Bounds on He₄⁶⁺ (triangle with a tail, R = 1.25 bohr) carried over from other molecules

Two electrons move in the continuum around fixed nuclei: He(1), He(2) and He(3) form an equilateral triangle of side R, and He(4) is a distance R beyond He(3), on the line from the triangle's centre, where R = 1.25. In atomic units Ĥ = h₁ + h₂ + 1/r₁₂, with h = −∇²/2 − 2/r_He(1) − 2/r_He(2) − 2/r_He(3) − 2/r_He(4). Energies omit the nuclear repulsion, 4·4/1.25 + 2·4/2.415 ≈ 16.113. The point group is C2v, with He(1) at (0, 0.63, −0.85), He(2) at (0, −0.63, −0.85), He(3) at (0, 0, 0.23) and He(4) at (0, 0, 1.48). How well do certified results for other charges and sizes bound the energy E of its lowest singlet and triplet, with no new integral?

Bounds are rounded outwards (lower ones down, upper ones up), with L/κ and its weighted sum rounded down and the cost of missing charge up. Percentages come from the printed numbers.

Let another molecule have the certified lower bound L, and fit on some of these centres when enlarged κ times. Scaling gives κT − ΣZ/r + 1/r₁₂ ≥ L/κ with its charges Z, where T is the kinetic energy. Averaging over equivalent placings shares those charges out. From a library of solved molecules of comparable charge and size, a linear program picks some, with weights w that use no more repulsion than Ĥ has (Σw ≤ 1), and leave a share t = 1 − Σwκ ≥ 0 of T. If charges totalling z are missing once w is rounded down, they and tT are bounded like a hydrogenic atom, which costs z²/t for singlets and 5z²/(8t) for triplets. Then E is at least Σ wL/κ less that cost. Each row names a molecule, its charges and the centres that it is put on, and κ is the first two centres' distance here over that in the molecule (rounded up if irrational).

singlets of diatomics | L | κ | Z at He(1) | Z at He(3) | Z at He(4) | L/κ | w
Li₂⁴⁺ (3, 3) on He(1), He(3) | −11.539 | 1.25/2 = 0.625 | 1.5 | 3 | 0 | −18.463 | 0.059
Li₂⁴⁺ (3, 3) on He(1), He(4) | −10.670 | 2.414815/3 ≈ 0.80494 | 1.5 | 0 | 3 | −13.256 | 0.304
Be₂⁶⁺ (4, 4) on He(1), He(4) | −18.805 | 2.414815/2.5 ≈ 0.96593 | 2 | 0 | 4 | −19.469 | 0.271
B₂⁸⁺ (5, 5) on He(1), He(3) | −34.558 | 1.25/1 = 1.25 | 2.5 | 5 | 0 | −27.647 | 0.364
weighted sum |  | 0.99834379 | 1.9965 | 1.997 | 1.996 | −20.4588 | 0.998

With z = 2·0.0035 + 0.003 + 0.004 and t = 0.00165621, E ≥ −20.4588 − 0.1184 = −20.5772.

singlets of up to three centres | L | κ | Z at He(1) | Z at He(3) | Z at He(4) | L/κ | w
Li₂He⁶⁺ (3, 2, 3) on He(1), He(3), He(4) | −16.386 | 1.25/1 = 1.25 | 1.5 | 2 | 3 | −13.109 | 0.5
Li₂⁴⁺ (3, 3) on He(1), He(4) | −10.670 | 2.414815/3 ≈ 0.80494 | 1.5 | 0 | 3 | −13.256 | 0.052
Be₂⁶⁺ (4, 4) on He(1), He(4) | −18.805 | 2.414815/2.5 ≈ 0.96593 | 2 | 0 | 4 | −19.469 | 0.085
Be₃¹⁰⁺ (4, 4, 4) on He(1), He(2), He(3) | −29.317 | 1.25/1.25 = 1 | 4 | 4 | 0 | −29.317 | 0.25
weighted sum |  | 0.99896093 | 1.998 | 2 | 1.996 | −16.2280 | 0.887

With z = 2·0.002 + 0.004 and t = 0.00103907, E ≥ −16.2280 − 0.0616 = −16.2896.

singlets of up to four centres | L | κ | Z at He(1) | Z at He(3) | Z at He(4) | L/κ | w
LiHe₂H⁶⁺ (2, 2, 1, 3) on He(1), He(2), He(3), He(4) | −12.857 | 1.25/1.25 = 1 | 2 | 1 | 3 | −12.857 | 0.5
LiHe₂H⁶⁺ (2, 2, 3, 1) on He(1), He(2), He(3), He(4) | −15.697 | 1.25/1.25 = 1 | 2 | 3 | 1 | −15.697 | 0.5
weighted sum |  | 1 | 2 | 2 | 2 | −14.2770 | 1

No charge is missing, so E ≥ −14.2770. From above, the library's best singlet trial function for this shape, that of He₃H⁵⁺ (2, 2, 2, 1) on He(1), He(2), He(3), He(4), with κ = 1, has T ≤ 3.991, 1/r₁₂ ≤ 1.022 and Σ1/r ≥ 2.509 at He(1)/He(2), 2.881 at He(3) and 1.121 at He(4), so E ≤ 3.991 + (1.022 − 4·2.509 − 2·2.881 − 2·1.121) ≤ −13.027.

triplets of diatomics | L | κ | Z at He(1) | Z at He(3) | Z at He(4) | L/κ | w
Li₂⁴⁺ (3, 3) on He(1), He(4) | −10.670 | 2.414815/3 ≈ 0.80494 | 1.5 | 0 | 3 | −13.256 | 0.21
Be₂⁶⁺ (4, 4) on He(1), He(4) | −18.805 | 2.414815/2.5 ≈ 0.96593 | 2 | 0 | 4 | −19.469 | 0.34
B₂⁸⁺ (5, 5) on He(1), He(3) | −34.001 | 1.25/1 = 1.25 | 2.5 | 5 | 0 | −27.201 | 0.4
weighted sum |  | 0.9974536 | 1.995 | 2 | 1.99 | −20.2837 | 0.95

With z = 2·0.005 + 0.01 and t = 0.0025464, E ≥ −20.2837 − 0.0982 = −20.3819.

triplets of up to three centres | L | κ | Z at He(1) | Z at He(3) | Z at He(4) | L/κ | w
Li₂He⁶⁺ (3, 2, 3) on He(1), He(3), He(4) | −16.030 | 1.25/1 = 1.25 | 1.5 | 2 | 3 | −12.824 | 0.461
BeLi⁵⁺ (4, 3) on He(4), He(1) | −14.909 | 2.414815/2.5 ≈ 0.96593 | 1.5 | 0 | 4 | −15.435 | 0.153
Li₃⁷⁺ (3, 3, 3) on He(1), He(2), He(3) | −16.639 | 1.25/1.5 = 5/6 | 3 | 3 | 0 | −19.967 | 0.062
Be₃¹⁰⁺ (4, 4, 4) on He(1), He(2), He(3) | −28.469 | 1.25/1.25 = 1 | 4 | 4 | 0 | −28.469 | 0.222
weighted sum |  | 299311187/300000000 | 1.995 | 1.996 | 1.995 | −15.8315 | 0.898

With z = 2·0.005 + 0.004 + 0.005 and t = 688813/300000000, E ≥ −15.8315 − 0.0983 = −15.9298.

triplets of up to four centres | L | κ | Z at He(1) | Z at He(3) | Z at He(4) | L/κ | w
LiHe₂H⁶⁺ (2, 2, 1, 3) on He(1), He(2), He(3), He(4) | −12.758 | 1.25/1.25 = 1 | 2 | 1 | 3 | −12.758 | 0.5
LiHe₂H⁶⁺ (2, 2, 3, 1) on He(1), He(2), He(3), He(4) | −14.238 | 1.25/1.25 = 1 | 2 | 3 | 1 | −14.238 | 0.5
weighted sum |  | 1 | 2 | 2 | 2 | −13.4980 | 1

No charge is missing, so E ≥ −13.4980. From above, the library's best triplet trial function for this shape, that of He₃H⁵⁺ (2, 2, 2, 1) on He(1), He(2), He(3), He(4), with κ = 1, has T ≤ 5.143, 1/r₁₂ ≤ 0.722 and Σ1/r ≥ 2.305 at He(1)/He(2), 3.037 at He(3) and 1.298 at He(4), so E ≤ 5.143 + (0.722 − 4·2.305 − 2·3.037 − 2·1.298) ≤ −12.025.

Solving this system directly shows the losses. In brackets is each bound's distance from the direct upper bound, relative to the ionization energy (the ion's ground energy, from a separate trial function, less this level's upper bound: −7.100 + 13.109 = 6.009 for ¹A₁, −7.100 + 12.212 = 5.112 for ³A₁):

spin | direct enclosure | direct, without electron repulsion | carried lower bounds | carried upper bound
singlet | [−13.109619, −13.109492] | −14.204 (18%) | −20.5772 (124%), −16.2896 (53%), −14.2770 (19%) | −13.027 (1.4%)
triplet | [−12.212526, −12.212374] | −12.897 (13%) | −20.3819 (160%), −15.9298 (73%), −13.4980 (25%) | −12.025 (3.7%)